N-representability conditions beyond T1 and T2: 6 electrons in 6 orbitals of CoCO⁺ with its C–O bond stretched to 2.05 Å

CoCO⁺, with its C–O bond stretched from 1.15 to 2.05 Å. It lies along z. We keep 6 electrons in 6 atom-centred combinations of RHF/def2-SVP orbitals, and freeze the other 34. They are 1 = pz(C), 2 = px(O), 3 = py(O), 4 = px(C), 5 = py(C), 6 = p(O→C).

H = Σ h_pq E_pq + ½ Σ (pq|rs)(E_pq E_rs − δ_qr E_ps), where E_pq = a_p†a_q + b_p†b_q, and a and b annihilate up and down electrons. Our bounds are for this finite model, defined by these rounded integrals, with h_pq = h_qp, (pq|rs) = (qp|rs) = (rs|pq) and all others zero. All energies are in millihartree.
h11 = −2346, h22 = −3435, h33 = −3435, h44 = −2119, h55 = −2119, h66 = −3503, h16 = −40, h24 = −7, h35 = −7
(11|11) = 601, (11|22) = 275, (11|33) = 275, (11|44) = 532, (11|55) = 532, (11|66) = 301, (22|22) = 794, (22|33) = 715, (22|44) = 238, (22|55) = 237, (22|66) = 727, (33|33) = 794, (33|44) = 237, (33|55) = 238, (33|66) = 727, (44|44) = 585, (44|55) = 528, (44|66) = 254, (55|55) = 585, (55|66) = 254, (66|66) = 822
(12|12) = 1, (13|13) = 1, (14|14) = 35, (15|15) = 35, (16|16) = 5, (23|23) = 40, (24|24) = 1, (26|26) = 41, (35|35) = 1, (36|36) = 41, (45|45) = 29, (46|46) = 2, (56|56) = 2
(11|16) = −6, (11|24) = −3, (11|35) = −3, (22|16) = −23, (22|24) = −7, (22|35) = −6, (33|16) = −23, (33|24) = −6, (33|35) = −7, (44|16) = −6, (44|24) = −6, (44|35) = −5, (55|16) = −6, (55|24) = −5, (55|35) = −6, (66|16) = −25, (66|24) = −5, (66|35) = −5
(12|14) = 2, (12|26) = −1, (13|15) = 2, (13|36) = −1, (14|26) = 3, (14|46) = −3, (15|36) = 3, (15|56) = −3, (16|24) = 1, (16|35) = 1, (23|25) = −1, (23|34) = −1, (23|45) = 1, (24|35) = 1

We want a narrow window on the energy E of the lowest singlet. What should we reach for if even the three-index conditions T1 and T2 aren't enough? The variational 2-RDM (two-electron reduced density matrix) lower bound, or bootstrap, is a semidefinite program. Its unknowns are the one- and two-body moments (expectation values), and it minimizes ⟨H⟩ under conditions that the true state meets. The moments that it finds, the minimizer, need not be those of any state. They can be taken real, and averaged over spin rotations and the changes of orbitals' signs that leave H unchanged. We start with the sum rules ⟨N⟩ = 6, ⟨E_pq N⟩ = 6⟨E_pq⟩ and ⟨S²⟩ = 0, and with ⟨O†O⟩ ≥ 0 for every O that removes two electrons (the P condition), adds two (Q) or moves one (G). Once we have added the three-index conditions, we set a target for the gap. At each step we try several further conditions, and keep the cheapest that meets the target, or else the cheapest that gains at least nine tenths as much as the best.

For orbital 1, say, n1 = E11, q1 = n1 − 1, S1 is its spin, and s1 projects on single occupation. A configuration lists the number of electrons in each orbital. The upper bound comes from a trial state, here the lowest singlet eigenvector, at −11538.536. Its main configurations, with their weights rounded down, are 112101 32.8%, 121011 32.8%, 011112 6.5%, 012102 4.5%, 021012 4.5%, 111111 4.1%. Numbers are computed in floating point unless they are called proved. Proved bounds are rounded outwards. Unproved energies and gains can be off by 1 in their last digit, as we round them so that they add up. Working uses the printed numbers, an expectation value given without working uses the unrounded moments, and a 0 may be a small number rounded.

P, Q and G give −11556.986, which leaves a gap of 18.450. We show a few of the moments, rounded, in units of 10⁻³. We mostly pick ones that differ a lot from the trial state's, or that a test below depends on.
moment | meaning | trial state | minimizer
q6 | excess electrons in p(O→C) | 66 | 103
q1q6 | excess electrons in pz(C) times excess electrons in p(O→C) | −259 | −276
S2·S5 | spin correlation of px(O) and py(C) | −29 | −71
S3·S4 | spin correlation of py(O) and px(C) | −29 | −71
E42 | an electron from px(O) to px(C) | 502 | 514
E53 | an electron from py(O) to py(C) | 502 | 514
E12E62 | electrons from px(O) to pz(C) and from px(O) to p(O→C) | 20 | 54
Against the trial state, the minimizer changes the terms of H that move no electrons by −14.77. Among the others, it saves most on moving an electron from px(O) to px(C) (−1.06), then an electron from py(O) to py(C) (−1.06), then a pair from px(O) to p(O→C) (−0.68).

Erdahl's T1 condition is ⟨O†O + OO†⟩ ≥ 0 for any sum O of products of three annihilators. The three-body terms cancel. T2 is like T1, but for products of a creator followed by two annihilators. The negative eigenvalues of the whole T1 matrix, over spin orbitals, add up to −273 in those units, with most weight on products of the orbitals 146 (8%), 156 (8%), 126 (7%) and 136 (7%). Those of T2 add up to −1489, led by 1†16 (4%), 6†16 (4%), 2†16 (2%) and 3†16 (2%).

To find the numbered tests, we scan thousands of simple inequalities at the minimizer, and pick a few that it breaks, favouring short ones with a large estimated gain.

T2′ extends T2 by letting each of its two squares add its own single annihilators, on any of the same orbitals, to O.
(1) This tests the amplitude for moving two electrons from px(O) to pz(C) and p(O→C) with the T2′ operators u = q1a2, v = q6a2 and w = E26a1, writing (u,v) for ⟨u†v + vu†⟩.
(u,u) = ⟨1 − s1⟩ = 1000 − 725 = 275
(v,v) = ⟨1 − s6⟩ = 1000 − 722 = 278
(w,w) = ⟨½ − ½ q1q2 + ½ q1q6 − ½ q2q6 − 2 S2·S6⟩ = 500 − ½(20) + ½(−276) − ½(−19) − 2(71) = 219.5
(u,v) = ⟨q1q6⟩ = −276
(u,w) = ⟨−½ E12E62⟩ = −½(54) = −27
(v,w) = ⟨−½ E12E62⟩ = −½(54) = −27
For O = 6u + 6v + w, (O,O) = 36(275) + 36(278) + 219.5 + 72(−276) + 12(−27) + 12(−27) = −392.5, which is impossible. The trial state gives 432.

Adding all of T1, which costs 2695, leaves 15.866. Adding all of T2′ as well, which costs 30201, leaves 5.782.

Step 1. Together they give −11544.318, which leaves a gap of 5.782. We set a target of 0.4. The unit is now 10⁻⁴.
moment | meaning | trial state | minimizer
q1 | excess electrons in pz(C) | −621 | −863
S2·S5 | spin correlation of px(O) and py(C) | −289 | −426
S3·S4 | spin correlation of py(O) and px(C) | −289 | −426
E42 | an electron from px(O) to px(C) | 5024 | 5180
E53 | an electron from py(O) to py(C) | 5024 | 5180
Against the trial state, the minimizer changes the terms of H that move no electrons by −7.19. Among the others, it saves most on moving an electron from px(O) to px(C) (−1.09), then an electron from py(O) to py(C) (−1.09).

We can ask that a few orbitals have a positive reduced density matrix, with only the electron numbers and spins that the other orbitals can complete. Its higher moments are new unknowns, shared with any other condition on those orbitals. Three-positivity is ⟨O†O⟩ ≥ 0 for every O with terms of degree one and three, with the three-body moments as new unknowns.
A condition's cost is its number of Lagrange multipliers: one for an equation or inequality, and r(r + 1)/2 for each spin block with r rows, which makes 2034 for P, Q and G. Its least eigenvalue is that of its matrix at the current minimizer, in the moments' units, with a row for each distinct product of operators. Its gain is the rise in the bound when we add it and solve again. A density matrix has a row for each allowed state. Higher moments are chosen to make the least eigenvalue as large as possible, even where kept conditions share them.
To search for good orbitals for a type and size of condition, we find its least eigenvalue on up to 20 sets, and try those where it is lowest.
condition | cost | least eigenvalue | gain
density matrix of {1,3,6} | 105 | 0.19 | 0.000
density matrix of {1,2,4,6} | 860 | −0.49 | 0.202
density matrix of {1,3,5,6} | 860 | −0.49 | 0.202
density matrix of {1,4,5,6} | 860 | −0.53 | 1.321
density matrices of all triples | 2100 | 0.10 | 0.000
three-positivity on {1,4,5,6} | 5732 | −4.5 | 0.450
three-positivity on {1,2,4,5,6} | 21330 | −17 | 2.674
three-positivity on {1,3,4,5,6} | 21330 | −17 | 2.674
We keep three-positivity on {1,2,4,5,6}, and the gap falls to 3.108.

Step 2.
moment | meaning | trial state | minimizer
q3 | excess electrons in py(O) | 4757 | 4488
q5 | excess electrons in py(C) | −4775 | −4500
s5 | py(C) singly occupied | 5106 | 5365
E53 | an electron from py(O) to py(C) | 5024 | 5250
E63² | a pair from py(O) to p(O→C) | −193 | −220

The Brillouin conditions are ⟨[H, E_pq]⟩ = 0, which holds in any eigenstate.
condition | cost | least eigenvalue | gain
Brillouin conditions | 15 | – | 0.029
density matrix of {1,3,5} | 105 | 0.12 | 0.000
density matrix of {1,2,3,5} | 860 | −0.38 | 0.946
density matrix of {1,3,4,5} | 860 | −0.42 | 1.502
density matrix of {2,3,5,6} | 860 | −0.41 | 1.466
three-positivity on {1,3,5,6} | 5732 | −4.2 | 0.159
three-positivity on {1,2,3,5,6} | 21330 | −13 | 1.708
three-positivity on {1,3,4,5,6} | 21330 | −18 | 1.616
We keep three-positivity on {1,2,3,5,6}, and the gap falls to 1.400.

Step 3.
moment | meaning | trial state | minimizer
q2q3 | excess electrons in px(O) times excess electrons in py(O) | 610 | 513
S2·S5 | spin correlation of px(O) and py(C) | −289 | −324
S3·S4 | spin correlation of py(O) and px(C) | −289 | −328
E42 | an electron from px(O) to px(C) | 5024 | 5062
E53 | an electron from py(O) to py(C) | 5024 | 5053

condition | cost | least eigenvalue | gain
density matrix of {1,2,4} | 105 | 0.45 | 0.000
density matrix of {1,2,3,4} | 860 | −0.05 | 0.215
density matrix of {1,4,5,6} | 860 | −0.04 | 0.479
density matrix of {2,3,4,5} | 860 | −0.30 | 0.158
three-positivity on {2,3,4,5} | 5732 | −4.5 | 0.104
three-positivity on {1,2,3,4,5} | 21330 | −18 | 0.233
three-positivity on {1,3,4,5,6} | 21330 | 0.09 | 0.053
three-positivity on {2,3,4,5,6} | 21330 | −15 | 0.242
The last addition has cut the gain of three-positivity on {1,3,4,5,6} from 1.616 to 0.053. We keep the density matrix of {1,4,5,6}, and the gap falls to 0.921.

Step 4.
moment | meaning | trial state | minimizer
q1 | excess electrons in pz(C) | −621 | −663
q6 | excess electrons in p(O→C) | 658 | 698
q2q3 | excess electrons in px(O) times excess electrons in py(O) | 610 | 538
E42 | an electron from px(O) to px(C) | 5024 | 5051
E53E24 | electrons from py(O) to py(C) and from px(C) to px(O) | 8513 | 6913
Against the trial state, the minimizer changes the terms of H that move no electrons by −0.97. Among the others, it saves most on moving an electron from px(O) to px(C) (−0.18), then two electrons from py(O) and px(C) to px(O) and py(C) (−0.18), then an electron from py(O) to py(C) (−0.17).

condition | cost | least eigenvalue | gain
density matrix of {1,2,4} | 105 | 0.50 | 0.000
density matrix of {1,3,4,5} | 860 | −0.06 | 0.323
density matrix of {2,3,4,5} | 860 | −0.25 | 0.158
density matrix of {2,3,5,6} | 860 | −0.05 | 0.341
three-positivity on {2,3,4,5} | 5732 | −3.5 | 0.111
three-positivity on {1,2,3,4,5} | 21330 | −18 | 0.245
three-positivity on {2,3,4,5,6} | 21330 | −15 | 0.249
We keep the density matrix of {2,3,5,6}, and the gap falls to 0.580.

We stop here, at our limit of four steps.

These four additions cost 44380, and fall short of the target. Leaving out each addition in turn would lose 1.880, 0.361, 0.415 and 0.341. With our additions but without T2′, the gap would be 0.655.

For the conditions that we kept, the Lagrange multipliers write H as a constant plus terms with nonnegative expectation values (a sum-of-squares certificate, too long to print). Rounding them and the trial state, checking in exact arithmetic and rounding the result outwards proves −11539.117 ≤ E ≤ −11538.536.
Evaluating the certificate in the trial state shows where the remaining gap is, rounded so as to add up: 0.064 in P, 0.043 in G, 0.192 in all of T2′, 0.188 in three-positivity on {1,2,4,5,6}, 0.042 in three-positivity on {1,2,3,5,6}, 0.021 in the density matrix of {1,4,5,6} and 0.030 in the density matrix of {2,3,5,6}. The other conditions have under 0.001 each.